Covering a molecule with small reduced density matrices: 7 electrons in 7 orbitals of the radical [CH2]C=C=C

The radical C₄H₅ (SMILES [CH2]C=C=C, with its heavy atoms numbered from the left). Its heavy atoms lie in the xy plane. Bond lengths in Å: C1–C2 1.37; C2–C3 1.35; C3–C4 1.29; C2–H7 1.08. We keep 7 electrons in 7 localized ROHF/6-31G orbitals of the doublet, and freeze the other 22. Filled in the mean field: 1 = σ(C2–H7), 2 = πz(C1–C2–C3), 3 = π(C3–C4). Half filled: 4 = pz(C1) − pz(C3). Empty: 5 = π*(C3–C4), 6 = πz*(C1–C2–C3), 7 = σ*(C2–H7).

H = Σ h_pq E_pq + ½ Σ (pq|rs)(E_pq E_rs − δ_qr E_ps), where E_pq = a_p†a_q + b_p†b_q, and a and b annihilate up and down electrons. Our bounds are for this finite model, defined by these rounded integrals, with h_pq = h_qp, (pq|rs) = (qp|rs) = (rs|pq) and all others zero. Repulsion integrals under 8 were replaced by their mean field. All energies are in millihartree.
h11 = −2815, h22 = −2449, h33 = −2102, h44 = −1869, h55 = −1873, h66 = −2123, h77 = −1907, h13 = −62, h15 = 18, h17 = −232, h24 = 128, h26 = 162, h35 = −309, h37 = −19, h46 = 178, h57 = −34
(11|11) = 683, (11|22) = 381, (11|33) = 220, (11|44) = 264, (11|55) = 245, (11|66) = 397, (11|77) = 641, (22|22) = 420, (22|33) = 288, (22|44) = 327, (22|55) = 318, (22|66) = 432, (22|77) = 378, (33|33) = 460, (33|44) = 231, (33|55) = 472, (33|66) = 320, (33|77) = 218, (44|44) = 415, (44|55) = 249, (44|66) = 337, (44|77) = 263, (55|55) = 513, (55|66) = 356, (55|77) = 243, (66|66) = 469, (66|77) = 395, (77|77) = 649
(12|12) = 19, (15|15) = 9, (16|16) = 24, (17|17) = 158, (24|24) = 74, (26|26) = 106, (27|27) = 13, (35|35) = 139, (46|46) = 77, (56|56) = 9, (67|67) = 18
(11|13) = −10, (11|15) = −50, (11|24) = −8, (11|26) = −114, (11|35) = 55, (11|37) = 24, (11|57) = −19, (22|13) = 10, (22|17) = 78, (22|24) = −25, (22|26) = −46, (22|35) = 75, (22|46) = −22, (22|57) = −16, (33|13) = 8, (33|15) = 23, (33|17) = 25, (33|24) = −72, (33|26) = 55, (33|37) = −18, (33|46) = −78, (44|17) = 39, (44|24) = 57, (44|26) = 17, (44|35) = 48, (44|46) = 55, (55|13) = 11, (55|15) = 24, (55|17) = 34, (55|24) = −81, (55|26) = 58, (55|35) = 18, (55|37) = −17, (55|46) = −88, (66|13) = 11, (66|17) = 89, (66|24) = −37, (66|26) = −36, (66|35) = 82, (66|46) = −36, (66|57) = −19, (77|13) = −9, (77|15) = −45, (77|17) = −8, (77|26) = −113, (77|35) = 54, (77|37) = 25, (77|57) = −18
(12|16) = −21, (12|27) = 14, (12|67) = −16, (13|17) = 10, (13|35) = 13, (15|24) = −8, (15|26) = 20, (15|46) = −10, (16|27) = −15, (16|67) = 19, (17|26) = −40, (17|35) = 12, (17|57) = −19, (24|26) = −23, (24|35) = −22, (24|46) = 71, (26|35) = 14, (26|37) = −9, (26|46) = −31, (26|57) = 8, (27|67) = −15, (35|46) = −23, (35|57) = −11

We want to raise a lower bound on the energy E of the lowest doublet by treating small clusters of orbitals exactly. Which clusters should they be, and how much does it matter that they agree where they overlap? The variational 2-RDM (two-electron reduced density matrix) lower bound, or bootstrap, is a semidefinite program. Its unknowns are the one- and two-body moments (expectation values), and it minimizes ⟨H⟩ under conditions that the true state meets. The moments that it finds, the minimizer, need not be those of any state. They can be taken real, and averaged over spin rotations and the changes of orbitals' signs that leave H unchanged. For an open shell, averaging over rotations makes the program smaller but the bound weaker. We start with the sum rules ⟨N⟩ = 7, ⟨E_pq N⟩ = 7⟨E_pq⟩ and ⟨S²⟩ = ¾, and with ⟨O†O⟩ ≥ 0 for every O that removes two electrons (the P condition), adds two (Q) or moves one (G). At each step we try several further conditions, and keep the cheapest that gains at least half as much as the best.

For orbital 1, say, n1 = E11, m1 = 2 − n1, q1 = n1 − 1, S1 is its spin, and z1, s1 and d1 project on zero, single and double occupation. A configuration lists the number of electrons in each orbital. The upper bound comes from a trial state, here the lowest doublet eigenvector, at −10029.201. Its main configurations, with their weights rounded down, are 2221000 89.3%, 2121010 3.8%, 2201200 2.9%, 2021020 1.4%, 0221002 0.69%, 2122000 0.36%. Numbers are computed in floating point unless they are called proved. Proved bounds are rounded outwards. Unproved energies and gains can be off by 1 in their last digit, as we round them so that they add up. Working uses the printed numbers, an expectation value given without working uses the unrounded moments, and a 0 may be a small number rounded.

Step 1. P, Q and G give −10041.036, which leaves a gap of 11.835. We show a few of the moments, rounded, in units of 10⁻⁴. We mostly pick ones that differ a lot from the trial state's, or that a test below depends on.
moment | meaning | trial state | minimizer
z3 | π(C3–C4) empty | 324 | 353
m2n6 | holes in πz(C1–C2–C3) times electrons in πz*(C1–C2–C3) | 1082 | 1321
S3·S4 | spin correlation of π(C3–C4) and orbital 4 | 0 | 169
S4·S5 | spin correlation of orbital 4 and π*(C3–C4) | 0 | 163
S4·S6 | spin correlation of orbital 4 and πz*(C1–C2–C3) | −195 | −279
E51E62 | electrons from σ(C2–H7) to π*(C3–C4) and from πz(C1–C2–C3) to πz*(C1–C2–C3) | −412 | −1428
E61E72 | electrons from σ(C2–H7) to πz*(C1–C2–C3) and from πz(C1–C2–C3) to σ*(C2–H7) | 184 | 553
Against the trial state, the minimizer changes the terms of H that move no electrons by +13.82. Among the others, it saves most on moving two electrons from σ(C2–H7) and πz(C1–C2–C3) to π*(C3–C4) and πz*(C1–C2–C3) (−4.06), then two electrons from σ(C2–H7) and πz(C1–C2–C3) to πz*(C1–C2–C3) and σ*(C2–H7) (−2.92), then a pair from σ(C2–H7) to σ*(C2–H7) (−2.69).

Erdahl's T1 condition is ⟨O†O + OO†⟩ ≥ 0 for any sum O of products of three annihilators. The three-body terms cancel. T2 is like T1, but for products of a creator followed by two annihilators. The negative eigenvalues of the whole T1 matrix, over spin orbitals, add up to −4365 in those units, with most weight on products of the orbitals 246 (18%), 345 (11%), 167 (5%) and 356 (5%). Those of T2 add up to −17507, led by 6†46 (5%), 2†24 (5%), 6†26 (5%) and 2†26 (4%).

To find the numbered tests, we scan thousands of simple inequalities at the minimizer, and pick a few that it breaks, favouring short ones with a large estimated gain.

(1) An odd number of electrons in πz(C1–C2–C3), orbital 4 and πz*(C1–C2–C3) leaves a net spin. With Y = m2 − q4 − n6 and T = S2 + S4 + S6, Y + 2Tz is odd, so its square is at least 1, and averaging over rotations gives 3Y² + 4T² ≥ 3.
⟨Y²⟩ = ⟨1 + m2 + n6 + 2 z2 − s4 + 2 d6 − 2 m2q4 − 2 m2n6 + 2 q4n6⟩ = 10000 + 801 + 786 + 2(309) − 9762 + 2(311) − 2(116) − 2(1321) + 2(−91) = 9
⟨T²⟩ = ⟨¾ s2 + ¾ s4 + ¾ s6 + 2 S2·S4 + 2 S2·S6 + 2 S4·S6⟩ = ¾(183) + ¾(9762) + ¾(163) + 2(−252) + 2(26) + 2(−279) = 6571
⟨3Y² + 4T² − 3⟩ = 3(9) + 4(6571) − 30000 = −3689, which is impossible. The trial state gives 113.

(2) The spin of orbital 4 can couple to π(C3–C4) only while that holds one electron, and S3·S4 is −¾ in a singlet and ¼ in a triplet. So S3·S4 ≤ ¼ s3.
⟨¼ s3 − S3·S4⟩ = ¼(43) − 169 ≈ −158, which is impossible. The trial state gives 4.2.

We can ask that a few orbitals have a positive reduced density matrix, with only the electron numbers and spins that the other orbitals can complete. Its higher moments are new unknowns, shared with any other condition on those orbitals.
A condition's cost is its number of Lagrange multipliers: one for an equation or inequality, and r(r + 1)/2 for each spin block with r rows, which makes 3724 for P, Q and G. Its least eigenvalue is that of its matrix at the current minimizer, in the moments' units, with a row for each distinct product of operators. Its gain is the rise in the bound when we add it and solve again. A density matrix has a row for each allowed state. Higher moments are chosen to make the least eigenvalue as large as possible, even where kept conditions share them.
We rank the small sets of orbitals by an estimate of their gain, and try the leading ones and a few others.
condition | cost | least eigenvalue | gain
density matrix of {3,4} | 15 | −79 | 0.486
density matrix of {1,3,4} | 105 | −20 | 0.585
density matrix of {2,4,6} | 105 | −14 | 4.572
density matrix of {3,4,5} | 105 | −20 | 1.163
density matrix of {3,4,6} | 105 | −20 | 1.051
We keep the density matrix of {2,4,6}, and the gap falls to 7.263.

T2′ extends T2 by letting each of its two squares add its own single annihilators, on any of the same orbitals, to O. Braces limit O to some orbitals. Doublet or quartet limits O to that spin. Occupation probabilities are only the diagonal of a density matrix: each pattern of up and down electrons on the orbitals gets a nonnegative probability. Three-positivity is ⟨O†O⟩ ≥ 0 for every O with terms of degree one and three, with the three-body moments as new unknowns.
How much of that density matrix was needed? Each of these follows from it, and is tried in its place.
condition | cost | least eigenvalue | gain | part of its gain
occupation probabilities of {2,4,6} | 36 | −9.6 | 3.298 | 72%
T1 on {2,4,6} | 37 | −154 | 4.391 | 96%
quartet T2 on {2,4,6} | 45 | −227 | 3.755 | 82%
density matrices of {2,4}, {2,6} and {4,6} | 45 | −31 | 1.535 | 34%
T2′ on {2,4,6} | 606 | −234 | 4.189 | 92%
T1 on {2,4,6} plus T2′ on {2,4,6} | 643 | – | 4.455 | 97%
three-positivity on {2,4,6} | 1094 | −214 | 4.531 | 99%

Step 2.
moment | meaning | trial state | minimizer
z1 | σ(C2–H7) empty | 79 | 103
m3n6 | holes in π(C3–C4) times electrons in πz*(C1–C2–C3) | 62 | 529
S1·S2 | spin correlation of σ(C2–H7) and πz(C1–C2–C3) | −11 | −41
S3·S4 | spin correlation of π(C3–C4) and orbital 4 | 0 | 107
E61E72 | electrons from σ(C2–H7) to πz*(C1–C2–C3) and from πz(C1–C2–C3) to σ*(C2–H7) | 184 | 810

(3) W = 2 S1·S2 − S1·S3 vanishes unless σ(C2–H7) has an unpaired electron. If only orbital 2 has one too, W ≥ −3/2, and if only 3 has, W ≥ −¼. If both have, W is ¼ in the quartet and −¼ ± ½√7 in the doublets. So, rounding down, W ≥ −(13/8) s1.
⟨(13/8) s1 + 2 S1·S2 − S1·S3⟩ = (13/8)(13) + 2(−41) − 6 ≈ −67, which is impossible. The trial state gives 22.6.

An independent density matrix keeps its higher moments to itself, which matters only if it has two or more orbitals in common with another.
condition | cost | least eigenvalue | gain if independent | gain
density matrix of {1,2,3} | 105 | −1.5 | – | 0.214
density matrix of {1,3,7} | 105 | −2.7 | – | 0.482
density matrix of {1,5,7} | 105 | −1.6 | – | 0.511
density matrix of {1,6,7} | 105 | −2.0 | – | 0.903
density matrix of {2,6,7} | 105 | −3.3 | 0.207 | 0.274
density matrix of {3,4,5} | 105 | −12 | – | 0.029
density matrix of {3,4,6} | 105 | −12 | 0.018 | 0.018
We keep the density matrix of {1,6,7}, and the gap falls to 6.360.

Step 3.
moment | meaning | trial state | minimizer
z1 | σ(C2–H7) empty | 79 | 104
m3n6 | holes in π(C3–C4) times electrons in πz*(C1–C2–C3) | 62 | 366
S1·S2 | spin correlation of σ(C2–H7) and πz(C1–C2–C3) | −11 | −25
S3·S6 | spin correlation of π(C3–C4) and πz*(C1–C2–C3) | 0 | −65
E51E62 | electrons from σ(C2–H7) to π*(C3–C4) and from πz(C1–C2–C3) to πz*(C1–C2–C3) | −412 | −995

The negative eigenvalues of T1 add up to −2329, led by 356 (9%), 345 (8%), 167 (8%) and 157 (8%). Those of T2 add up to −10091, led by 3†17 (3%), 1†14 (2%), 1†15 (2%) and 4†17 (2%).

(4) The spin of σ(C2–H7) can't pair fully with πz(C1–C2–C3) and σ*(C2–H7) at once. They have spin j ≤ 1, and its product with a spin ½ is at least −(j + 1)/2. So S1·(S2 + S7) ≥ −s1.
⟨s1 + S1·S2 + S1·S7⟩ = 10 + (−25) + (−3) = −18, which is impossible. The trial state gives 10.4.

condition | cost | least eigenvalue | gain if independent | gain
density matrix of {1,2,7} | 105 | −1.1 | 0.320 | 0.345
density matrix of {1,3,5} | 105 | −3.0 | – | 0.528
density matrix of {1,3,7} | 105 | −2.7 | 0.358 | 0.404
density matrix of {1,5,7} | 105 | −1.6 | 0.491 | 0.620
density matrix of {3,4,6} | 105 | −1.9 | 0.012 | 0.013
We keep the density matrix of {1,5,7}, and the gap falls to 5.740.

Step 4.
moment | meaning | trial state | minimizer
d5 | π*(C3–C4) doubly occupied | 320 | 335
S1·S4 | spin correlation of σ(C2–H7) and orbital 4 | −3 | −59
S3·S6 | spin correlation of π(C3–C4) and πz*(C1–C2–C3) | 0 | −58
S5·S6 | spin correlation of π*(C3–C4) and πz*(C1–C2–C3) | 0 | 53
E61E72 | electrons from σ(C2–H7) to πz*(C1–C2–C3) and from πz(C1–C2–C3) to σ*(C2–H7) | 184 | 638
Against the trial state, the minimizer changes the terms of H that move no electrons by +8.48. Among the others, it saves most on moving two electrons from σ(C2–H7) and πz(C1–C2–C3) to πz*(C1–C2–C3) and σ*(C2–H7) (−2.16), then a pair from σ(C2–H7) to σ*(C2–H7) (−1.80), then a pair from πz(C1–C2–C3) to πz*(C1–C2–C3) (−1.76).

(5) W = S3·S5 − S5·S6 vanishes unless π*(C3–C4) has an unpaired electron. If only orbital 3 has one too, W ≥ −¾, and if only 6 has, W ≥ −¼. If both have, W is 0 in the quartet and ±½√3 in the doublets. So, rounding down, W ≥ −⅞ s5.
⟨⅞ s5 + S3·S5 − S5·S6⟩ = ⅞(40) + (−21) − 53 = −39, which is impossible. The trial state gives 11.8.

condition | cost | least eigenvalue | gain if independent | gain
density matrix of {1,3,5} | 105 | −2.0 | 0.365 | 0.420
density matrix of {1,3,7} | 105 | −2.3 | 0.229 | 0.233
density matrix of {1,4,7} | 105 | −2.2 | 0.024 | 0.026
density matrix of {3,5,6} | 105 | −5.5 | – | 0.076
density matrix of {5,6,7} | 105 | −6.7 | 0.167 | 0.312
We keep the density matrix of {1,3,5}, and the gap falls to 5.320.

Step 5.
moment | meaning | trial state | minimizer
m3n5 | holes in π(C3–C4) times electrons in π*(C3–C4) | 1303 | 1396
m3n6 | holes in π(C3–C4) times electrons in πz*(C1–C2–C3) | 62 | 325
S1·S4 | spin correlation of σ(C2–H7) and orbital 4 | −3 | −65
S3·S6 | spin correlation of π(C3–C4) and πz*(C1–C2–C3) | 0 | −68
E61E72 | electrons from σ(C2–H7) to πz*(C1–C2–C3) and from πz(C1–C2–C3) to σ*(C2–H7) | 184 | 637

The negative eigenvalues of T1 add up to −1990, led by 345 (11%), 356 (10%), 147 (9%) and 167 (7%). Those of T2 add up to −8670, led by 3†34 (3%), 1†14 (3%), 4†17 (3%) and 4†35 (3%).

(6) An odd number of electrons in π(C3–C4), π*(C3–C4) and πz*(C1–C2–C3) leaves a net spin. With Y = m3 − n5 − n6 + 1 and T = S3 − S5 + S6, Y + 2Tz is odd, so 3Y² + 4T² ≥ 3.
⟨Y²⟩ = ⟨1 + 3 m3 − n5 − n6 + 2 z3 + 2 d5 + 2 d6 − 2 m3n5 − 2 m3n6 + 2 n5n6⟩ = 10000 + 3(724) − 728 − 839 + 2(343) + 2(343) + 2(189) − 2(1396) − 2(325) + 2(317) = 9547
⟨T²⟩ = ⟨¾ s3 + ¾ s5 + ¾ s6 − 2 S3·S5 + 2 S3·S6 − 2 S5·S6⟩ = ¾(38) + ¾(43) + ¾(461) − 2(−20) + 2(−68) − 2(58) = 194.5
⟨3Y² + 4T² − 3⟩ = 3(9547) + 4(194.5) − 30000 = −581, which is impossible. The trial state gives 275.

condition | cost | least eigenvalue | gain if independent | gain
density matrix of {1,3,7} | 105 | −1.7 | 0.130 | 0.142
density matrix of {2,3,5} | 105 | −1.9 | 0.029 | 0.033
density matrix of {2,5,6} | 105 | −6.3 | 0.076 | 0.076
density matrix of {3,5,6} | 105 | −6.0 | 0.082 | 0.084
density matrix of {5,6,7} | 105 | −7.3 | 0.168 | 0.370
We keep the density matrix of {5,6,7}, and the gap falls to 4.950.

These five additions cost 525. Leaving out each addition in turn would lose 4.626, 1.046, 0.415, 0.478 and 0.370. For comparison, P, Q and G would leave 4.195 with the density matrices of all triples at a cost of 3675, or 2.714 with all of T1 at a cost of 6958, or 0.279 with all of T2′ at a cost of 74781.

For the member of the multiplet with Sz = S, which S₊ annihilates, instead of the average over rotations, P, Q and G alone would cost 10675 and leave an energy gap of 5.305.

For the conditions that we kept, the Lagrange multipliers write H as a constant plus terms with nonnegative expectation values (a sum-of-squares certificate, too long to print). Rounding them and the trial state, checking in exact arithmetic and rounding the result outwards proves −10034.152 ≤ E ≤ −10029.201.
Evaluating the certificate in the trial state shows where the remaining gap is, rounded so as to add up: 0.472 in P, 0.208 in Q, 2.846 in G, 0.414 in the density matrix of {2,4,6}, 0.250 in the density matrix of {1,6,7}, 0.274 in the density matrix of {1,5,7}, 0.300 in the density matrix of {1,3,5} and 0.186 in the density matrix of {5,6,7}.